Choosing moments to bound the energy of a six-site cluster with seven bonds in the Hubbard model

The six sites have one orbital each, and the seven bonds are 1–2–3–4–5, 2–4, 2–5 and 2–6. The Hamiltonian is H = −Σ tᵢⱼhᵢⱼ + U Σ nᵢ↑nᵢ↓, where hᵢⱼ = Σσ (c†ᵢσ cⱼσ + h.c.) hops along a bond. The hopping tᵢⱼ is 1.5 on 3–4 and 4–5, and 1 on the other bonds, with U = 4.

E₀ is the lowest energy of this finite lattice model with four electrons. Which of nine families of constraints raise a lower bound on it most cheaply?

Bounds are rounded outwards (lower ones down, upper ones up), and in the table of candidates, shares between 1.5% and 2% are rounded down. Unless stated otherwise, gaps and percentages come from the printed numbers.

The one-electron levels are −3.240, −0.721, 0 (twice), 1.715 and 2.246, so four free electrons close a shell below a gap of 0.721, at a total of −7.92. With the interaction, the best determinant found, which breaks spin symmetry with |n↑ − n↓| up to 0.85, gives E₀ ≤ −5.87427, and a numerical eigenvector of spin 0 over 225 determinants gives E₀ ≤ −6.31533. Their difference, 0.44106, serves as the correlation energy.

A ground state makes the matrix ⟨A†B⟩ positive semidefinite for A, B in any list of operators, and has ⟨A†(Σnᵢ − 4)⟩ = 0, so the least ⟨H⟩ under these conditions is a lower bound. The first list has 1, cᵢσ, nᵢ, nᵢ↑nᵢ↓, cᵢ↑cᵢ↓, the spins Sᵢ and their adjoints. Averaging over spin rotations and the four permutations of the sites that preserve H leaves 62 unknown moments, and the bound is −7.92169, which up to rounding is no better than dropping the interaction. No state has the optimal moments found. They make site 2 empty, single and double with probabilities p₀ = 0.117, p₁ = 0.883 and p₂ = 0.000, for which Cauchy–Schwarz limits √(⟨h₁₂⟩² + ⟨h₂₃⟩² + ⟨h₂₄⟩² + ⟨h₂₅⟩² + ⟨h₂₆⟩²) to √(8p₁)(√p₀ + √p₂) = 0.91, yet they have √(1.225² + 0.545² + 0.592² + 0.545² + 1.225²) = 1.99.

At site 4 the equations of motion are
  [c₄↑, H] = −c₂↑ − 1.5c₃↑ − 1.5c₅↑ + 4n₄↓c₄↑,
  [n₄↓c₄↑, H] = 4n₄↓c₄↑ − (n₄↓c₂↑ − S⁻₄c₂↓ + c†₂↓c₄↑c₄↓) − 1.5(n₄↓c₃↑ − S⁻₄c₃↓ + c†₃↓c₄↑c₄↓) − 1.5(n₄↓c₅↑ − S⁻₄c₅↓ + c†₅↓c₄↑c₄↓).
They suggest some of these nine candidates, each taken together with adjoints, spin-rotated images and i ↔ j:
- Hubbard operators: nᵢ↓cᵢ↑ on the 6 sites
- bond hops: c†ᵢσ cⱼσ′ on the 7 bonds
- spin-dressed electrons: Sᶻᵢcⱼ↑ + S⁻ᵢcⱼ↓ on the 7 bonds
- pair-dressed holes: c†ⱼ↓cᵢ↑cᵢ↓ on the 7 bonds
- exchange operators: Sᵢ·Sⱼ on the 7 bonds
- spin-dressed Hubbard operators: Sᶻᵢ(nⱼ↓ − ½)cⱼ↑ + S⁻ᵢ(nⱼ↑ − ½)cⱼ↓ on the 7 bonds
- distant spin dressings: Sᶻᵢcₖ↑ + S⁻ᵢcₖ↓ on the 8 pairs i, k two bonds apart
- distant pairs: cᵢσ cₖσ′ on the 8 pairs i, k two bonds apart
- four-site density matrices: ρ ⪰ 0 on the 10 connected sets of four

Each round tries every candidate left. The table gives the share of the remaining gap that it closes, and in brackets the moments that it adds. Of those that close at least 2% and a third of the round's largest share, the best per added moment is kept. A row ends when its family is kept. We stop after six rounds. Figures for sets whose bounds aren't printed use unrounded values.

candidate | round 1 | round 2 | round 3 | round 4 | round 5 | round 6
Hubbard operators | 85% (22)
bond hops | 65% (66) | 32% (58) | 37% (40)
spin-dressed electrons | 0% (66) | 82% (70)
pair-dressed holes | 56% (57) | 41% (71) | 40% (83) | 35% (67) | 36% (93)
exchange operators | 0% (29) | 0% (29) | 0.4% (26) | 2% (30) | 1.6% (22) | 3% (22)
spin-dressed Hubbard operators | 0% (80) | 51% (70) | 60% (72) | 46% (72)
distant spin dressings | 0% (61) | 53% (62) | 54% (96) | 37% (87) | 51% (138) | 61% (160)
distant pairs | 7% (39) | 0% (33) | 10% (33) | 5% (26) | 4% (26) | 1% (24)
four-site density matrices | 94% (2462) | 96% (2440) | 93% (2370) | 91% (2330) | 90% (2258) | 98% (2165)

round | added | moments | largest block | seconds for the kept set | E₀ ≥ | gap/correlation energy
1 | Hubbard operators | 84 | 8 | 0.04 | −6.56338 | 56%
2 | spin-dressed electrons | 154 | 16 | 0.06 | −6.35924 | 10%
3 | bond hops | 194 | 16 | 0.09 | −6.34318 | 6.3%
4 | spin-dressed Hubbard operators | 266 | 24 | 0.1 | −6.33040 | 3.4%
5 | pair-dressed holes | 359 | 32 | 0.2 | −6.32496 | 2.2%
6 | distant spin dressings | 519 | 38 | 0.3 | −6.31911 | 0.86%

The spin-dressed electrons work together with the Hubbard operators: they raise the bound by under 0.001 in round 1, but by 0.20414 in round 2. Once the spin-dressed electrons are in, the gain from four-site density matrices falls from 0.239 to 0.041. Leaving one family out of the final set multiplies its gap by 30 (Hubbard operators), 8.5 (spin-dressed electrons), 1.31 (bond hops), 2.7 (spin-dressed Hubbard operators), 1.94 (pair-dressed holes) and 2.5 (distant spin dressings).

Here are some uncertified moments of the optima found, beside the symmetry-averaged trial state's. Spin correlations are left out where the energy needn't fix them yet.

moment | round 1 | round 2 | round 6 | trial state
⟨n₁⟩ | 0.705 | 0.784 | 0.811 | 0.812
⟨n₂⟩ | 0.672 | 0.671 | 0.667 | 0.665
⟨n₃⟩ | 0.614 | 0.528 | 0.504 | 0.503
⟨n₄⟩ | 0.690 | 0.703 | 0.704 | 0.705
⟨n₁↑n₁↓⟩ | 0.009 | 0.011 | 0.012 | 0.011
⟨n₂↑n₂↓⟩ | 0.044 | 0.069 | 0.069 | 0.069
⟨n₃↑n₃↓⟩ | 0.021 | 0.024 | 0.023 | 0.023
⟨n₄↑n₄↓⟩ | 0.051 | 0.076 | 0.078 | 0.079
⟨h₁₂⟩ | 0.878 | 0.887 | 0.870 | 0.868
⟨h₂₃⟩ | 0.677 | 0.659 | 0.654 | 0.654
⟨h₂₄⟩ | 0.731 | 0.743 | 0.747 | 0.746
⟨h₃₄⟩ | 1.115 | 1.128 | 1.129 | 1.130
⟨S₁·S₂⟩ | – | −0.122 | −0.112 | −0.112
⟨S₂·S₃⟩ | – | −0.055 | −0.049 | −0.049
⟨S₂·S₄⟩ | – | −0.069 | −0.074 | −0.074
⟨S₃·S₄⟩ | – | −0.160 | −0.160 | −0.160

With the multipliers checked in interval arithmetic, the families kept give −6.31911 ≤ E₀ ≤ −6.31533. For other values of U, here is the bracket with the first list and Hubbard operators, and the share of it that one more family closes. Families that would need 1800 moments or more in the original model are left out.

U | −8 | −2 | 1 | 2 | 8 | 16
E₀ ≤ | −18.723 | −9.802 | −7.314 | −6.880 | −5.724 | −5.239
E₀ ≥ | −19.320 | −10.033 | −7.357 | −6.998 | −6.204 | −5.917
bond hops | 20% | 36% | 24% | 25% | 43% | 34%
spin-dressed electrons | 26% | 48% | 70% | 74% | 91% | 91%
pair-dressed holes | 33% | 45% | 42% | 39% | 43% | 24%
exchange operators | 0% | 0% | 0% | 0% | 0% | 0%
spin-dressed Hubbard operators | 12% | 12% | 33% | 37% | 72% | 79%
distant spin dressings | 12% | 28% | 51% | 52% | 51% | 37%
distant pairs | 0% | 0% | 0% | 0% | 0% | 0%